Raising a lower bound for paired electrons, a few operators at a time: 6 electrons in 6 orbitals of azetidine with its C1–C4 bond stretched to 1.90 Å

Azetidine (C₃H₇N, SMILES C1CNC1, with its heavy atoms numbered from the left), with its C1–C4 bond stretched from 1.53 to 1.90 Å. Bond lengths in Å: N–C4 1.46; C4–H10 1.09. We keep 6 electrons in 6 localized RHF/6-31G orbitals, and freeze the other 26. Filled in the mean field: 1 = σ(N–C4), 2 = σ(C4–H10), 3 = σ(C1–C4). Empty: 4 = σ*(C1–C4), 5 = σ*(N–C4), 6 = σ*(C4–H10).

We keep only the states in which every orbital is empty or holds a pair (seniority zero), so that each orbital is a pseudospin. Let b_p remove the pair from orbital p, and n_p = b_p†b_p. Operators on different orbitals commute, b_p b_p = 0 and b_p b_p† = 1 − n_p. Then H = Σ ε_p n_p + Σ_(p<q) [V_pq n_p n_q + K_pq (b_p†b_q + b_q†b_p)], where ε is the energy of a pair, V the repulsion of two pairs and K the exchange integral. It is defined by these rounded values, in millihartree, and any others are zero.
ε1 = −5334, ε2 = −5055, ε3 = −4408, ε4 = −3593, ε5 = −3604, ε6 = −3330
V12 = 1537, V13 = 1463, V14 = 1506, V15 = 2307, V16 = 1573, V23 = 1447, V24 = 1498, V25 = 1639, V26 = 2240, V34 = 1772, V35 = 1502, V36 = 1450, V45 = 1562, V46 = 1509, V56 = 1677
K12 = 14, K13 = 13, K14 = 15, K15 = 170, K16 = 16, K23 = 18, K24 = 22, K25 = 24, K26 = 157, K34 = 156, K35 = 15, K36 = 15, K45 = 20, K46 = 19, K56 = 24

E₀ is the lowest energy of this H for 3 pairs. Leaving out states can only raise the energy, so a lower bound for this H is not one for the whole active space. ⟨H⟩ is linear in the moments, the expectation values of normal-ordered products. As H is real, we can take the state to be real, so that a product and its adjoint have the same moment. Minimizing ⟨H⟩ over all values of the moments that meet a chosen set of necessary conditions is a semidefinite program, and gives a lower bound (the moment or sum-of-squares hierarchy, or bootstrap).

The conditions that we impose are:
- Products of occupations have the moments of some probability distribution over determinants with 3 pairs. Any other moment has the box bounds ±0.5.
- The square O†O has ⟨O†O⟩ ≥ 0 for every real combination O of the operators in a chosen basis, so that their moment matrix ⟨A†B⟩ is positive semidefinite. The basis can hold products of b, b† and n on up to two orbitals. The matrix has a block for each change in the number of pairs: b (with nb), b† (with nb†), b†b (with 1, n and nn), bb and b†b†. A moment enters the program when it first appears in H or in a condition, so a larger basis can bring new unknowns. So we test a candidate on the known part of its matrix, leaving out the operators whose products with it are new moments.

This H is small enough to diagonalize, so we do that first. To make a trial state, we take the main kets of the exact lowest state, and optimize and round their amplitudes. This trial state, which we don't normalize, gives an upper bound. Its kets list the orbitals that hold a pair.
ψ = 200|1 2 3⟩ − 33|1 2 4⟩ − 18|2 3 5⟩ − 18|1 3 6⟩ + 3|2 4 5⟩ + 3|1 4 6⟩ − 2|1 3 4⟩ − 2|1 3 5⟩ + 2|3 5 6⟩
Its energy is U ≈ −10405.509, and its correlation energy, counted from its first ket, is 56. The orbitals hold 1.98, 1.98, 1.95, 0.05, 0.02 and 0.02 electrons. By the gap we mean U minus the lower bound, and by a gain or loss a rise or fall of the lower bound. We also use E₀ to judge our progress and decide when to stop.

We start with an empty basis. The bound is then −11048.

At each step we look for single operators or small groups that would rule out the current minimizer, and shortlist them, mainly by cheap estimates that use ψ. We try each candidate by solving again, and keep the one that raises the bound most per operator. Those that we show or work through are picked afterwards: the winner, and a sample that favours large gains and violations. Choices are made before rounding, and ties or very near ties are broken arbitrarily. Gains, losses and computed bounds follow from the rounded gaps, so a very small gain or loss shows as zero. Moments, matrix entries, weights and other diagnostics are each rounded from unrounded values, so they can disagree in the last digits, or show as zero when small. Numbers are computed in floating point unless they are called proved. Proved bounds are rounded outwards, and the windows between them come from the printed numbers, as do percentages. By the minimizer we mean the optimal moments, taken near their analytic centre if they aren't unique.

The dual solution is a certificate: it writes ⟨H⟩ as the bound plus nonnegative terms, such as weighted squares. A term's slack is its value in ψ, so the slacks add up to the gap and show where the bound, or ψ, falls short. In a tight certificate, an operator's square can therefore have a large weight only if the operator nearly annihilates ψ. A certificate's split into squares isn't unique, so squares that we quote in different places can come from different splits.

Step 1. The gap is 642. We try 12 candidates, and show 10.
Terms with most slack, taking at most one from each block: 340(0.5 + ⟨b1†b5⟩) has 140; 314(0.5 + ⟨b2†b6⟩) has 129; 312(0.5 + ⟨b3†b4⟩) has 106.
(a) The minimizer has ⟨b5†b6⟩ = −0.5 (0.00 in ψ; coefficient 48 in ⟨H⟩, counting every term with this moment), ⟨b2†b5⟩ = −0.5 (−0.01 in ψ; coefficient 48 in ⟨H⟩), ⟨b2†b6⟩ = −0.5 (−0.09 in ψ; coefficient 314 in ⟨H⟩), ⟨n2⟩ = 1, ⟨n5⟩ = 0 and ⟨n6⟩ = 0. For O = b5 + b6 + 0.6 b2,
⟨O†O⟩ = ⟨n5⟩ + ⟨n6⟩ + 0.36⟨n2⟩ + 2⟨b5†b6⟩ + 1.2⟨b2†b5⟩ + 1.2⟨b2†b6⟩ = 0.00 + 0.00 + 0.36 − 1.00 − 0.60 − 0.60 = −1.84, against 0.26 in ψ.
Adding b2, b5 and b6 would constrain ⟨b2†b6⟩, ⟨b5†b6⟩ and ⟨b2†b5⟩, whose box-bound terms have slack 129 + 24 + 24 = 177. They gain 190.
(b) The minimizer has ⟨b1†b5⟩ = −0.5 (−0.09 in ψ; coefficient 340 in ⟨H⟩), ⟨n1⟩ = 1 and ⟨n1n5⟩ = 0. For O = b1†b5 + 0.4 n1,
⟨O†O⟩ = [⟨n5⟩ − ⟨n1n5⟩] + 0.16⟨n1⟩ + 0.8⟨b1†b5⟩ = 0.00 + 0.16 − 0.40 = −0.24, against 0.10 in ψ.
Adding n1 and b1†b5 would constrain ⟨b1†b5⟩, whose box-bound term has slack 140. They gain 154.
(c) For O = b5 + 0.4 b1,
⟨O†O⟩ = ⟨n5⟩ + 0.16⟨n1⟩ + 0.8⟨b1†b5⟩ = 0.00 + 0.16 − 0.40 = −0.24, against 0.10 in ψ.
Adding b1 and b5 would constrain ⟨b1†b5⟩, whose box-bound term has slack 140. They gain 154.
Gains from other candidates: b4, b5 and b6 → 63; b1†, b2† and b3† → 45; b1† and b5† → 154; b1† and n1b5† → 154; b5† and n5b1† → 154; n1b5† and n5b1† → 154; n5b6† and n6b5† → 24.
We keep n1 and b1†b5. To see why b1†b5 and n1 go together, note that b1†b5|2 3 5⟩ = n1|1 2 3⟩. These kets have amplitudes −18 and 200 in ψ, so they cancel in b1†b5 + 0.09 n1. Its square averages to 0.000007 in ψ, against 0.0081 for b1†b5 alone. The new certificate has n1 in the square of b1†b5 + 0.09 n1, with weight 1886, and its cross terms with n1 supply all of the coefficient 340 of ⟨b1†b5⟩ in ⟨H⟩.

Step 2. The gap is 488. We try 12 candidates, and show 10.
(a) The minimizer has ⟨b2†b6⟩ = −0.5 (−0.09 in ψ; coefficient 314 in ⟨H⟩), ⟨n2⟩ = 1, ⟨n6⟩ = 0 and ⟨n2n6⟩ = 0. For O = b2†b6 + 0.4 n2,
⟨O†O⟩ = [⟨n6⟩ − ⟨n2n6⟩] + 0.16⟨n2⟩ + 0.8⟨b2†b6⟩ = 0.00 + 0.16 − 0.40 = −0.24, against 0.10 in ψ.
Adding n2 and b2†b6 would bring in the new moments ⟨n1b2†b6⟩, ⟨n2b1†b5⟩ and ⟨b1†b6†b2b5⟩, and constrain ⟨b2†b6⟩, whose box-bound term has slack 129. They gain 143, though neither helps alone.
(b) For O = n6b2† + 0.4 n2b6†,
⟨O†O⟩ = [⟨n6⟩ − ⟨n2n6⟩] + 0.16[⟨n2⟩ − ⟨n2n6⟩] + 0.8⟨b2†b6⟩ = 0.00 + 0.16 − 0.40 = −0.24, against 0.10 in ψ.
Adding n2b6† and n6b2† would constrain ⟨b2†b6⟩, whose box-bound term has slack 129. They gain 143.
(c) The minimizer has ⟨b5†b6⟩ = −0.5 (0.00 in ψ; coefficient 48 in ⟨H⟩), ⟨b2†b5⟩ = −0.5 (−0.01 in ψ; coefficient 48 in ⟨H⟩) and ⟨n5⟩ = 0.01. For O = b5 + b6 + 0.6 b2,
⟨O†O⟩ = ⟨n5⟩ + ⟨n6⟩ + 0.36⟨n2⟩ + 2⟨b5†b6⟩ + 1.2⟨b2†b5⟩ + 1.2⟨b2†b6⟩ = 0.01 + 0.00 + 0.36 − 1.00 − 0.60 − 0.60 = −1.83, against 0.26 in ψ.
Adding b2, b5 and b6 would constrain ⟨b2†b6⟩, ⟨b5†b6⟩ and ⟨b2†b5⟩, whose box-bound terms have slack 129 + 24 + 24 = 177. They gain 187.
Gains from other candidates: b1†b3 → 11; b1†b4 → 15; b6†b2 and n6 → 143; b2, b4 and b6 → 184; b2 and b6 → 143; b4, b5 and b6 → 63; b1†, b2† and b3† → 45.
We keep n2 and b2†b6. Note that b2†b6|1 3 6⟩ = n2|1 2 3⟩. These kets have amplitudes −18 and 200 in ψ, so they cancel in b2†b6 + 0.09 n2. Its square averages to 0.000005 in ψ, against 0.0081 for b2†b6 alone. The new certificate has n2 in the square of b2†b6 + 0.09 n2, with weight 1778, and its cross terms with n2 supply all of the coefficient 314 of ⟨b2†b6⟩ in ⟨H⟩.

Step 3. The gap is 345. We try 15 candidates, and show 8.
Terms with most slack: 312(0.5 + ⟨b3†b4⟩) has 106; 48(0.5 + ⟨b5†b6⟩) has 24.
(a) The minimizer has ⟨b1†b2⟩ = −0.5 (0.00 in ψ; coefficient 28 in ⟨H⟩), ⟨n1⟩ = 0.99, ⟨n2⟩ = 0.99 and ⟨n1n2⟩ = 0.98. For O = b1†b2 + 0.8 n1 − 0.5 n2,
⟨O†O⟩ = [⟨n2⟩ − ⟨n1n2⟩] + 0.64⟨n1⟩ + 0.25⟨n2⟩ + 1.6⟨b1†b2⟩ − 0.8⟨n1n2⟩ = 0.01 + 0.63 + 0.25 − 0.80 − 0.78 = −0.69, against 0.11 in ψ.
Adding b1†b2 would bring in the new moment ⟨n1b2†b5⟩, and constrain ⟨b2†b5⟩ and ⟨b1†b2⟩, whose box-bound terms have slack 24 + 14 = 38. It gains 14.
(b) The minimizer has ⟨b3†b4⟩ = −0.5 (−0.16 in ψ; coefficient 312 in ⟨H⟩), ⟨n3⟩ = 1, ⟨n4⟩ = 0 and ⟨n3n4⟩ = 0. For O = b3†b4 + 0.4 n3,
⟨O†O⟩ = [⟨n4⟩ − ⟨n3n4⟩] + 0.16⟨n3⟩ + 0.8⟨b3†b4⟩ = 0.00 + 0.16 − 0.40 = −0.24, against 0.054 in ψ.
Adding n3 and b3†b4 would bring in 6 new moments, and constrain ⟨b3†b4⟩, whose box-bound term has slack 106. They gain 130, though neither helps alone.
(c) For O = b4 + 0.4 b3,
⟨O†O⟩ = ⟨n4⟩ + 0.16⟨n3⟩ + 0.8⟨b3†b4⟩ = 0.00 + 0.16 − 0.40 = −0.24, against 0.054 in ψ.
Adding b3 and b4 would constrain ⟨b3†b4⟩, whose box-bound term has slack 106. They gain 130.
Gains from other candidates: b2†b1 → 14; b2†b4 → 22; b2†, b3† and b4† → 167; b3† and b4† → 130; n3b4† and n4b3† → 130.
We keep n3 and b3†b4. Note that b3†b4|1 2 4⟩ = n3|1 2 3⟩. These kets have amplitudes −33 and 200 in ψ, so they cancel in b3†b4 + 0.17 n3. Its square averages to 0.00003 in ψ, against 0.027 for b3†b4 alone. The new certificate has n3 in the square of b3†b4 + 0.17 n3, with weight 935, and its cross terms with n3 supply all of the coefficient 312 of ⟨b3†b4⟩ in ⟨H⟩.

Step 4. The gap is 214.7. We try 19 candidates, and show 7.
(a) The minimizer has ⟨b1†b2⟩ = −0.5 (0.00 in ψ; coefficient 28 in ⟨H⟩), ⟨n1⟩ = 0.99, ⟨n2⟩ = 0.99 and ⟨n1n2⟩ = 0.98. For O = b1†b2 + 0.8 n1 − 0.5 n2,
⟨O†O⟩ = [⟨n2⟩ − ⟨n1n2⟩] + 0.64⟨n1⟩ + 0.25⟨n2⟩ + 1.6⟨b1†b2⟩ − 0.8⟨n1n2⟩ = 0.01 + 0.63 + 0.25 − 0.80 − 0.78 = −0.69, against 0.11 in ψ.
Adding b1†b2 would bring in the new moments ⟨n1b2†b5⟩, ⟨n3b1†b2⟩ and ⟨b1†b4†b2b3⟩, and constrain ⟨b2†b5⟩ and ⟨b1†b2⟩, whose box-bound terms have slack 24 + 14 = 38. It gains 13.7.
(b) The minimizer has ⟨b4†b6⟩ = −0.5 (0.00 in ψ; coefficient 38 in ⟨H⟩), ⟨b5†b6⟩ = −0.5 (0.00 in ψ; coefficient 48 in ⟨H⟩), ⟨b4†b5⟩ = −0.5 (0.00 in ψ; coefficient 40 in ⟨H⟩), ⟨n4⟩ = 0.03, ⟨n5⟩ = 0.01 and ⟨n6⟩ = 0.01. For O = b4 + b5 + b6,
⟨O†O⟩ = ⟨n4⟩ + ⟨n5⟩ + ⟨n6⟩ + 2⟨b4†b5⟩ + 2⟨b4†b6⟩ + 2⟨b5†b6⟩ = 0.03 + 0.01 + 0.01 − 1.00 − 1.00 − 1.00 = −2.95, against 0.05 in ψ.
Adding b4, b5 and b6 would constrain ⟨b5†b6⟩, ⟨b4†b5⟩ and ⟨b4†b6⟩, whose box-bound terms have slack 24 + 20 + 19 = 63. They gain 62.2.
Gains from other candidates: b2†b1 → 13.7; b2†b3 → 17.4; b2†b5 → 20.0; b3†b1 → 12.3; b2†, b3† and b5† → 48.0.
We keep b4, b5 and b6.

Step 5. The gap is 152.5. We try 21 candidates, and show 10.
Slack in each block or other part of the certificate, leaving out any that rounds to zero: box bounds 151, determinants 1, b 1.
Terms with most slack: 48(0.5 + ⟨b2†b5⟩) has 24; 44(0.5 + ⟨b2†b4⟩) has 22; 36(0.5 + ⟨b2†b3⟩) has 18.
(a) The minimizer has ⟨b1†b4⟩ = −0.5 (0.00 in ψ; coefficient 30 in ⟨H⟩), ⟨b2†b4⟩ = −0.5 (−0.01 in ψ; coefficient 44 in ⟨H⟩), ⟨b1†b2⟩ = −0.5 (0.00 in ψ; coefficient 28 in ⟨H⟩), ⟨n1⟩ = 0.99, ⟨n2⟩ = 0.99, ⟨n3⟩ = 0.97, ⟨n4⟩ = 0.03, ⟨b1†b3⟩ = −0.5, ⟨b2†b3⟩ = −0.5 and ⟨b3†b4⟩ = −0.16. For O = b4 + 0.6 b1 + 0.6 b2 + 0.5 b3,
⟨O†O⟩ = ⟨n4⟩ + 0.36⟨n1⟩ + 0.36⟨n2⟩ + 0.25⟨n3⟩ + 1.2⟨b1†b4⟩ + 1.2⟨b2†b4⟩ + ⟨b3†b4⟩ + 0.72⟨b1†b2⟩ + 0.6⟨b1†b3⟩ + 0.6⟨b2†b3⟩ = 0.99 (diagonal) − 2.32 (cross terms) = −1.33, against 0.81 in ψ.
Adding b1, b2 and b3 would constrain ⟨b2†b5⟩, ⟨b2†b4⟩, ⟨b2†b3⟩, ⟨b1†b6⟩ and 5 more, whose box-bound terms have slack 24 + 22 + 18 + 16 + 72 = 152. They gain 119.2, and separately they gain 25.4, 36.3 and 26.9.
(b) For O = b4 + 0.5 b1 + 0.5 b2,
⟨O†O⟩ = ⟨n4⟩ + 0.25⟨n1⟩ + 0.25⟨n2⟩ + ⟨b1†b4⟩ + ⟨b2†b4⟩ + 0.5⟨b1†b2⟩ = 0.03 + 0.25 + 0.25 − 0.50 − 0.50 − 0.25 = −0.72, against 0.51 in ψ.
Adding b1 and b2 would constrain ⟨b2†b5⟩, ⟨b2†b4⟩, ⟨b1†b6⟩, ⟨b1†b4⟩ and ⟨b1†b2⟩, whose box-bound terms have slack 24 + 22 + 16 + 15 + 14 = 91. They gain 74.7, and separately they gain 25.4 and 36.3.
Gains from other candidates: b2†b1 → 13.7; b2†b3 → 17.4; b2†b5 → 19.5; b3†b1 → 12.3; b1 → 25.4; b2 and b3 → 77.5; b3 → 26.9; b1†, b2† and b3† → 44.3.
We keep b1, b2 and b3. Note that b5|2 3 5⟩ = b1|1 2 3⟩. These kets have amplitudes −18 and 200 in ψ, so they cancel in b5 + 0.09 b1. Its square averages to 0.00010 in ψ, against 0.0082 for b5 alone. The new certificate has b1 in the square of b5 + 0.15 b1 + 0.1 b6 + 0.09 b4 + …, with weight 1148, and its cross terms with b1 supply all of the coefficient 30 of ⟨b1†b4⟩ in ⟨H⟩.

In tables, O combines the new operators, and perhaps some already in the basis, so that its square has a negative average at the minimizer.

Step 6. The gap is 33.3. We try 31 candidates, and show 9.
The off-diagonal moments that lower the minimizer's energy most, relative to ψ, are ⟨b2†b3⟩ = −0.5 (0.00 in ψ; coefficient 36 in ⟨H⟩), ⟨b1†b2⟩ = −0.5 (0.00 in ψ; coefficient 28 in ⟨H⟩) and ⟨b1†b3⟩ = −0.48 (0.00 in ψ; coefficient 26 in ⟨H⟩).
add | O | ⟨O†O⟩ | in ψ | gain
b1†b2 | b1†b2 + 0.8 n1 − 0.5 n2 | −0.70 | 0.11 | 9.7
b2†b1 | b2†b1 + 0.8 n2 − 0.5 n1 | −0.70 | 0.11 | 9.7
b2†b3 | b2†b3 + 0.8 n2 − 0.5 n3 | −0.69 | 0.12 | 12.4
b3†b2 | b3†b2 + 0.8 n3 − 0.6 n2 | −0.73 | 0.082 | 12.0
n2b3 | b3 − 0.9 n2b3 + 0.5 b2 | −0.24 | 0.27 | 10.9
n3b2 | b2 − 0.9 n3b2 + 0.5 b3 | −0.22 | 0.28 | 9.4
b1†, b2†, b3† | b1† + b2† + b3† | −2.9 | 0.05 | 32.0
b2†, n2b3† | b2† + n2b3† | −1.0 | 0.04 | 12.4
n2b3†, n3b2† | n2b3† + n3b2† | −1.0 | 0.04 | 12.4
We keep b2†b3.

Step 7. The gap is 20.92. We try 31 candidates, and show 6.
Off the diagonal, the energy is lowered most by ⟨b1†b2⟩ = −0.5 (0.00 in ψ; coefficient 28 in ⟨H⟩) and ⟨b1†b3⟩ = −0.5 (0.00 in ψ; coefficient 26 in ⟨H⟩).
add | O | ⟨O†O⟩ | in ψ | gain
b1†b2 | b1†b2 + 0.8 n1 − 0.5 n2 | −0.70 | 0.11 | 10.10
b2†b1 | b2†b1 + 0.8 n2 − 0.6 n1 | −0.75 | 0.057 | 10.10
b3†b1 | b3†b1 + 0.8 n3 − 0.6 n1 | −0.72 | 0.079 | 8.87
n1b2, n1b3 | b2 + b3 + 0.8 b1 − 0.8 n1b2 − 0.8 n1b3 | −0.88 | 0.73 | 16.30
n1b3 | b3 − 0.9 n1b3 + 0.5 b1 | −0.24 | 0.27 | 7.98
n1b2†, n2b1† | n1b2† + n2b1† | −1.0 | 0.02 | 10.16
We keep b1†b2.

Step 8. The gap is 10.82. We try 31 candidates.
Slack by part: box bounds 9.3, determinants 0.1, b†b 0.7, b 0.7.
Terms with most slack: 19(0.5 + ⟨b1†b3⟩) has 9.3.
As a check, we then solve for each operator not yet in block b†b, with these gains: the constant → 0.11; b1†b3 → 9.32; b1†b4 → 0.10; b1†b6 → 0.00; b2†b1 → 0.08; b2†b4 → 0.02; b2†b5 → 0.01; b3†b1 → 8.97; b3†b2 → 0.05; b3†b5 → 0.03; b3†b6 → 0.02; b4†b1 → 0.00; b4†b2 → 0.00; b4†b3 → 0.00; n4 → 0.00; b4†b5 → 0.00; b4†b6 → 0.00; b5†b1 → 0.07; b5†b2 → 0.19; b5†b3 → 0.00; b5†b4 → 0.00; n5 → 0.00; b5†b6 → 0.00; b6†b1 → 0.00; b6†b2 → 0.04; b6†b3 → 0.32; b6†b4 → 0.00; b6†b5 → 0.00; n6 → 0.00; n1n2 → 0.11; n1n3 → 0.07; n1n4 → 0.00; n1n5 → 0.00; n1n6 → 0.00; n2n3 → 0.05; n2n4 → 0.01; n2n5 → 0.07; n2n6 → 0.00; n3n4 → 0.00; n3n5 → 0.00; n3n6 → 0.05; n4n5 → 0.00; n4n6 → 0.00; n5n6 → 0.00.
The best of these is also the best of our candidates. We keep b1†b3. The new certificate has b1†b3 in the square of b1†b2 + b2†b3 + 0.93 b1†b3 + 0.85 n1 + …, with weight 12, and its cross terms with b1†b3 supply 19 of the coefficient 26 of ⟨b1†b3⟩ in ⟨H⟩.

If a square averages to −v at the minimizer, forcing it up to zero should raise the bound by about kv²/2, where k is its stiffness. A new operator often gains more than that, since it allows other squares too. One extra solve gives the stiffness of every square: 1/k = gᵀ(∇²Φ)⁻¹g, where g is the gradient of that average with respect to the independent moments, and Φ = −μ Σ log det is the interior-point solver's barrier, summed over the blocks and scalar inequalities, at the central path's point with μ = gap/200. These estimates can be a poor guide, so we leave them out at steps where box bounds account for much of the gap, and out of a step's table, or its set of worked examples, if that has an estimate far above the gap.

Step 9. The gap is 1.503. We try 31 candidates, and show 14.
Terms with most slack: the square of b2†b3 + 0.85 b1†b2 − 0.78 n3 + 0.74 b1†b3 + … with weight 17 has 0.69; the square of b4 + 0.87 b6 + 0.56 b5 + 0.18 b3 + … with weight 609 has 0.48.
(a) The minimizer has ⟨b2†b3⟩ = −0.016 (0.002 in ψ; coefficient 36 in ⟨H⟩), ⟨n2⟩ = 0.9921, ⟨n2n3⟩ = 0.964, ⟨n2n4⟩ = 0.03, ⟨b2†b4⟩ = −0.019 and ⟨n2b3†b4⟩ = −0.162. For O = b3†b2 − 0.6 n2 + 0.2 b4†b2 + 0.6,
⟨O†O⟩ = [⟨n2⟩ − ⟨n2n3⟩] + 0.36⟨n2⟩ + 0.04[⟨n2⟩ − ⟨n2n4⟩] + 0.36 + 0.4⟨n2b3†b4⟩ + 1.2⟨b2†b3⟩ − 0.72⟨n2⟩ + 0.24⟨b2†b4⟩ = 0.7837 (diagonal) − 0.8029 (cross terms) = −0.0192, against 0.0038 in ψ.
Adding the constant, b3†b2 and b4†b2 would bring in 6 new moments, and give the enlarged matrix the lowest eigenvalue −0.011, whose eigenvector's square has stiffness 7900, which suggests a gain of 0.48. They gain 0.333, and separately they gain 0.073, 0.039 and 0.000.
(b) The minimizer has ⟨b2†b3⟩ = −0.016 (0.002 in ψ; coefficient 36 in ⟨H⟩) and ⟨b1†b3⟩ = −0.011 (0.000 in ψ; coefficient 26 in ⟨H⟩). For A = b2†b3†, B = b1†b2† and C = b1†b3†,
⟨A†A⟩ = 1 − ⟨n2⟩ − ⟨n3⟩ + ⟨n2n3⟩ = 0
⟨A†B⟩ = ⟨b1†b3⟩ − ⟨n2b1†b3⟩ = −0.007, ⟨B†B⟩ = 1 − ⟨n1⟩ − ⟨n2⟩ + ⟨n1n2⟩ = 0
⟨A†C⟩ = ⟨b1†b2⟩ − ⟨n3b1†b2⟩ = −0.007, ⟨B†C⟩ = ⟨b2†b3⟩ − ⟨n1b2†b3⟩ = −0.002, ⟨C†C⟩ = 1 − ⟨n1⟩ − ⟨n3⟩ + ⟨n1n3⟩ = 0
So O = A + 0.8B + 0.8C has ⟨O†O⟩ = −0.025, against 0.0004 in ψ.
Adding b1†b2†, b1†b3† and b2†b3† would give eigenvalue −0.011 and stiffness 3100, so we expect 0.19. They gain 0.140.
Gains from other candidates: the constant → 0.073; b1†b4 → 0.006; b2†b1 → 0.024; b2†b4 → 0.011; b3†b2 and n1n3 → 0.176; b5†b2 → 0.002; b6†b2 → 0.004; b6†b3 → 0.088; n1n2 → 0.073; n1n3 → 0.072; b2†, b3† and b4† → 0.189; b2†, b4† and n1b3† → 0.169.
We keep the constant, b3†b2 and b4†b2. Note that b3†b2|1 2 4⟩ = b4†b2|1 2 3⟩. These kets have amplitudes −33 and 200 in ψ, so they cancel in b3†b2 + 0.17 b4†b2. Its square averages to 0.00002 in ψ, against 0.026 for b3†b2 alone. The new certificate has b4†b2 in the square of b3†b2 − 0.43 n2 + 0.17 b4†b2 + 0.43 + …, with weight 21.

Step 10. The gap is 1.170. We try 30 candidates, and show 8.
(a) The minimizer has ⟨n2b1†b4⟩ = 0.075 (0.00 in ψ; coefficient 0 in ⟨H⟩), ⟨n1⟩ = 0.99, ⟨n4⟩ = 0.03, ⟨n1n2⟩ = 0.984 and ⟨b1†b4⟩ = −0.012. For O = b4 − 0.9 n2b1 + 0.8 b1,
⟨O†O⟩ = ⟨n4⟩ + 0.81⟨n1n2⟩ + 0.64⟨n1⟩ − 1.8⟨n2b1†b4⟩ + 1.6⟨b1†b4⟩ − 1.44⟨n1n2⟩ = 0.030 + 0.797 + 0.634 − 0.135 − 0.019 − 1.417 = −0.110, against 0.042 in ψ.
Adding n2b1 would bring in the new moment ⟨n2b1†b6⟩, and give eigenvalue −0.059 and stiffness 210, so we expect 0.37. It gains 0.176.
(b) The minimizer has ⟨n2⟩ = 0.99 and ⟨n1n4⟩ = 0.03. For O = b1†b4 − 0.7 n2 + 0.7,
⟨O†O⟩ = [⟨n4⟩ − ⟨n1n4⟩] + 0.49⟨n2⟩ + 0.49 − 1.4⟨n2b1†b4⟩ + 1.4⟨b1†b4⟩ − 0.98⟨n2⟩ = 0.000 + 0.485 + 0.490 − 0.105 − 0.017 − 0.970 = −0.117, against 0.004 in ψ.
Adding b1†b4 would bring in 5 new moments, and give eigenvalue −0.072 and stiffness 270, so we expect 0.70. It gains 0.250.
Gains from other candidates: b2†b1 and b2†b4 → 0.258; b4†b1 → 0.042; b5†b1 → 0.021; n2b4 → 0.128; b1†, b3† and b4† → 0.177; b1†b2† and b2†b4† → 0.169.
We keep b1†b4.

Step 11. The gap is 0.920. We try 29 candidates, and show 8.
(a) The minimizer has ⟨b1†b2⟩ = −0.0059 (0.001 in ψ; coefficient 28 in ⟨H⟩), ⟨n2⟩ = 0.9921, ⟨n1n2⟩ = 0.9840, ⟨n2n5⟩ = 0.01, ⟨b2†b5⟩ = −0.011 and ⟨n2b1†b5⟩ = −0.089. For O = b1†b2 − 0.5 n2 + 0.1 b5†b2 + 0.5,
⟨O†O⟩ = [⟨n2⟩ − ⟨n1n2⟩] + 0.25⟨n2⟩ + 0.01[⟨n2⟩ − ⟨n2n5⟩] + 0.25 + 0.2⟨n2b1†b5⟩ + ⟨b1†b2⟩ − 0.5⟨n2⟩ + 0.1⟨b2†b5⟩ = 0.5159 (diagonal) − 0.5209 (cross terms) = −0.0050, against 0.0021 in ψ.
Adding b5†b2 would bring in 4 new moments, and give eigenvalue −0.0034 and stiffness 13000, so we expect 0.075. It gains 0.043.
(b) The minimizer has ⟨b1†b3⟩ = −0.0028 (0.0000 in ψ; coefficient 26 in ⟨H⟩) and ⟨n2b1†b3⟩ = 0.0024 (0.0000 in ψ; coefficient 0 in ⟨H⟩). For A = b1†b2† and B = b2†b3†,
⟨A†A⟩ = 1 − ⟨n1⟩ − ⟨n2⟩ + ⟨n1n2⟩ = 0
⟨A†B⟩ = ⟨b1†b3⟩ − ⟨n2b1†b3⟩ = −0.0052, ⟨B†B⟩ = 1 − ⟨n2⟩ − ⟨n3⟩ + ⟨n2n3⟩ = 0
So O = A + B has ⟨O†O⟩ = −0.010, against 0.0003 in ψ.
Adding b1†b2† and b2†b3† would give eigenvalue −0.0052 and stiffness 5700, so we expect 0.077. They gain 0.052.
(c) The minimizer has ⟨n3b2†b4⟩ = −0.020 (−0.010 in ψ; coefficient 0 in ⟨H⟩) and ⟨n3n4⟩ = 0. For O = n3b4 + 0.02 b2,
⟨O†O⟩ = ⟨n3n4⟩ + 0.0004⟨n2⟩ + 0.04⟨n3b2†b4⟩ = 0.00000 + 0.00040 − 0.00080 = −0.00040, against 0.00011 in ψ.
Adding n3b4 would bring in the new moments ⟨n3b4†b5⟩ and ⟨n3b4†b6⟩, and give eigenvalue −0.00086 and stiffness 270000, so we expect 0.10. It gains 0.217.
Gains from other candidates: b5†b3 → 0.005; n1n2 and n2n3 → 0.049; n2n4 → 0.011; n2b4 → 0.014; b2b3 and b3b4 → 0.167.
We keep n3b4.

Step 12. The gap is 0.703. We try 30 candidates, and show 9.
Slack by part: determinants 0.05, b†b 0.25, b 0.40.
Off the diagonal, the energy is lowered most by ⟨b3†b4⟩ = −0.1619 (−0.1606 in ψ; coefficient 312 in ⟨H⟩), ⟨b1†b6⟩ = −0.007 (0.000 in ψ; coefficient 32 in ⟨H⟩), ⟨b1†b4⟩ = −0.007 (0.000 in ψ; coefficient 30 in ⟨H⟩) and ⟨b1†b2⟩ = −0.006 (0.001 in ψ; coefficient 28 in ⟨H⟩).
add | lowest eigenvector of the enlarged matrix | eigenvalue −v | eigenvector's square in ψ | k | kv²/2 | gain
b3†b1 | 0.6 b3†b4 + 0.6 b3†b2 − 0.3 n2 + 0.2 b3†b1 + … | −0.0013 | 0.0026 | 15000 | 0.013 | 0.039
b3†b5 | 0.9 b3†b4 − 0.4 b3†b5 + 0.1 n3 + 0.03 n1 + … | −0.00013 | 0.000049 | 1700000 | 0.014 | 0.015
b3†b6 | b3†b6 − 0.1 b3†b4 + 0.09 b3†b2 − 0.05 + … | −0.00026 | 0.000073 | 82000 | 0.003 | 0.004
b4†b3 | 0.6 n3 − 0.5 b1†b4 − 0.1 b4†b3 − 0.5 + … | −0.0033 | 0.00089 | 7500 | 0.041 | 0.083
b5†b2 | 0.8 b1†b2 − 0.4 n2 + 0.08 b5†b2 + 0.3 + … | −0.0040 | 0.0017 | 17000 | 0.14 | 0.067
n2n5 | 0.7 b3†b2 + 0.5 n1 + 0.4 n2n5 − 0.4 + … | −0.00077 | 0.00011 | 45000 | 0.013 | 0.007
n3b1 | b4 + 0.2 b3 + 0.1 b1 − 0.1 n3b1 + … | −0.00050 | 0.00054 | 35000 | 0.004 | 0.023
b2†, n2b1†, n2b5† | 0.9 n2b1† + 0.5 b2† + 0.08 n2b5† | −0.0045 | 0.0021 | 11000 | 0.11 | 0.063
b1†b2†, b2†b3† | 0.7 b2†b3† + 0.7 b1†b2† | −0.0047 | 0.00016 | 5400 | 0.060 | 0.043
We keep b4†b3.

Step 13. The gap is 0.620. We try 30 candidates, and show 7.
Terms with most slack: the square of b6 + 0.61 n3b4 + 0.46 b5 − 0.2 b4 + … with weight 1303 has 0.26; the square of b3†b4 + 0.96 n3 − 0.44 b2†b3 − 0.96 + … with weight 35 has 0.12.
add | eigenvector | −v | in ψ | k | kv²/2 | gain
b2†b1, b5†b1 | 0.7 n1 − 0.5 b2†b1 − 0.3 n3 − 0.3 + … | −0.0047 | 0.0026 | 47000 | 0.52 | 0.152
b2†b4 | 0.7 b2†b4 + 0.7 b3†b4 + 0.07 b2†b3 + 0.05 n3 + … | −0.0010 | 0.00003 | 390 | <0.001 | 0.001
n4 | 0.7 n4 + 0.5 b3†b2 + 0.3 b2†b3 + 0.3 b1†b3 + … | −0.0010 | 0.0017 | 280 | <0.001 | 0.001
b5†b2 | 0.8 b1†b2 − 0.4 n2 + 0.08 b5†b2 + 0.3 + … | −0.0048 | 0.0018 | 43000 | 0.50 | 0.144
b6†b4 | 0.6 b2†b3 − 0.5 n3 − 0.3 b6†b4 + 0.5 + … | −0.00065 | 0.000042 | 58000 | 0.012 | 0.006
n1n2 | 0.5 n1 − 0.5 n1n2 + 0.5 b3†b2 + 0.4 b1†b2 + … | −0.00016 | 0.0040 | 33000 | <0.001 | 0.001
n1b2†, n2b1†, n2b5† | 0.8 n2b1† + 0.5 n1b2† + 0.08 n2b5† | −0.0058 | 0.0024 | 28000 | 0.47 | 0.143
We keep b5†b2.

Step 14. The gap is 0.476. We try 31 candidates, and show 8.
Slack by part: determinants 0.061, b†b 0.039, b 0.376.
Off the diagonal, the energy is lowered most by ⟨b3†b4⟩ = −0.1617 (−0.1606 in ψ; coefficient 312 in ⟨H⟩), ⟨b1†b6⟩ = −0.008 (0.000 in ψ; coefficient 32 in ⟨H⟩) and ⟨b3†b5⟩ = −0.007 (0.000 in ψ; coefficient 30 in ⟨H⟩).
add | eigenvector | −v | in ψ | k | kv²/2 | gain
b5†b3 | 0.7 b1†b3 − 0.4 n3 + 0.07 b5†b3 + 0.4 + … | −0.0012 | 0.00033 | 31000 | 0.022 | 0.026
b5†b4 | 0.7 b5†b4 − 0.6 n2 + 0.2 n3 + 0.2 + … | −0.055 | 0.013 | 1.8 | 0.003 | 0.022
b6†b3 | 0.7 b2†b3 − 0.5 n3 + 0.06 b6†b3 + 0.5 + … | −0.00085 | 0.000064 | 81000 | 0.029 | 0.023
n2b4 | 0.7 b5 − 0.7 n2b4 − 0.1 b3 + 0.06 b1 + … | −0.078 | 0.0003 | 1.3 | 0.004 | 0.008
n2b5 | 0.7 n2b5 − 0.7 b4 − 0.1 b3 + 0.05 b1 + … | −0.080 | 0.0001 | 1.4 | 0.004 | 0.010
b5†, n1b5†, n5b2† | 0.8 n5b2† + 0.4 n1b5† − 0.4 b5† | −0.00021 | 0.000076 | 620000 | 0.014 | 0.012
n1b5†, n5b2† | n5b2† + 0.012 n1b5† | −0.00013 | 0.00011 | 740000 | 0.006 | 0.002
b1†b2†, b2†b5† | b1†b2† + 0.1 b2†b5† | −0.00017 | 0.000019 | 590000 | 0.009 | 0.007
We keep b5†b3.

Step 15. The gap is 0.450. We try 30 candidates.
As a check, we then solve for each operator not yet in block b†b, with these gains: b1†b6 → 0.004; b2†b1 → 0.000; b2†b4 → 0.003; b2†b5 → 0.004; b3†b1 → 0.000; b3†b5 → 0.003; b3†b6 → 0.002; b4†b1 → 0.000; n4 → 0.000; b4†b5 → 0.004; b4†b6 → 0.000; b5†b1 → 0.000; b5†b4 → 0.005; n5 → 0.014; b5†b6 → 0.000; b6†b1 → 0.000; b6†b2 → 0.001; b6†b3 → 0.023; b6†b4 → 0.022; b6†b5 → 0.000; n6 → 0.000; n1n2 → 0.000; n1n3 → 0.000; n1n4 → 0.000; n1n5 → 0.034; n1n6 → 0.000; n2n3 → 0.007; n2n4 → 0.006; n2n5 → 0.000; n2n6 → 0.000; n3n4 → 0.000; n3n5 → 0.000; n3n6 → 0.003; n4n5 → 0.000; n4n6 → 0.000; n5n6 → 0.000.
The best of these is also the best of our candidates. We keep n1n5. The new certificate has n1n5 in the square of n1n5 + 0.29 b1†b5 + 0.15 n3 − 0.14 + …, with weight 1469.

With 24 operators added, the bound is −10405.925 and the gap is 0.416. We stop here, because little is left to gain in this way.

Gains from completing one block: b†b → 0.145; b → 0.096; b† → 0.145; bb → 0.049; b†b† → 0.078.
Putting every allowed operator into the basis would leave a gap of 0.271.

To see which of the first 14 choices still matter, we take each out of the final basis in turn:
operators | gain when added | loss if removed now
n1, b1†b5 | 154 | 0.329
n2, b2†b6 | 143 | 0.188
n3, b3†b4 | 130 | 0.698
b4, b5, b6 | 62.2 | 94.0
b1, b2, b3 | 119.2 | 34.8
b2†b3 | 12.4 | 0.044
b1†b2 | 10.10 | 10.55
b1†b3 | 9.32 | 5.63
1, b3†b2, b4†b2 | 0.333 | 0.447
b1†b4 | 0.250 | 0.170
n3b4 | 0.217 | 0.240
b4†b3 | 0.083 | 0.111
b5†b2 | 0.144 | 0.199
b5†b3 | 0.026 | 0.041

The sum-of-squares certificate for the conditions that we chose, rounded to rational numbers and verified in exact arithmetic, proves E₀ ≥ −10405.925. These are some of its main squares:
weight | operator | slack
3898 | n3b4 − 0.33 b4 − 0.05 b3 + … | 0.059
1775 | b6 + 0.09 b2 + … | 0.199
1469 | n1n5 + 0.29 b1†b5 + 0.15 n3 − 0.14 + … | 0.040
515 | b5 + 0.09 b1 + 0.04 b4 + … | 0.026
190 | n3 − 0.17 b4†b3 − 0.09 b1†b4 − 1.05 + … | 0.033
120 | b1†b2 + 0.09 b5†b2 − 0.07 n2 + 0.07 + … | 0.010

With the trial state, we have proved −10405.925 ≤ E₀ ≤ −10405.508, a window of 0.417, or 0.74% of ψ's correlation energy. Our earlier diagonalization gave E₀ ≈ −10405.780, so the lower bound is off by 0.145 and the upper by 0.272.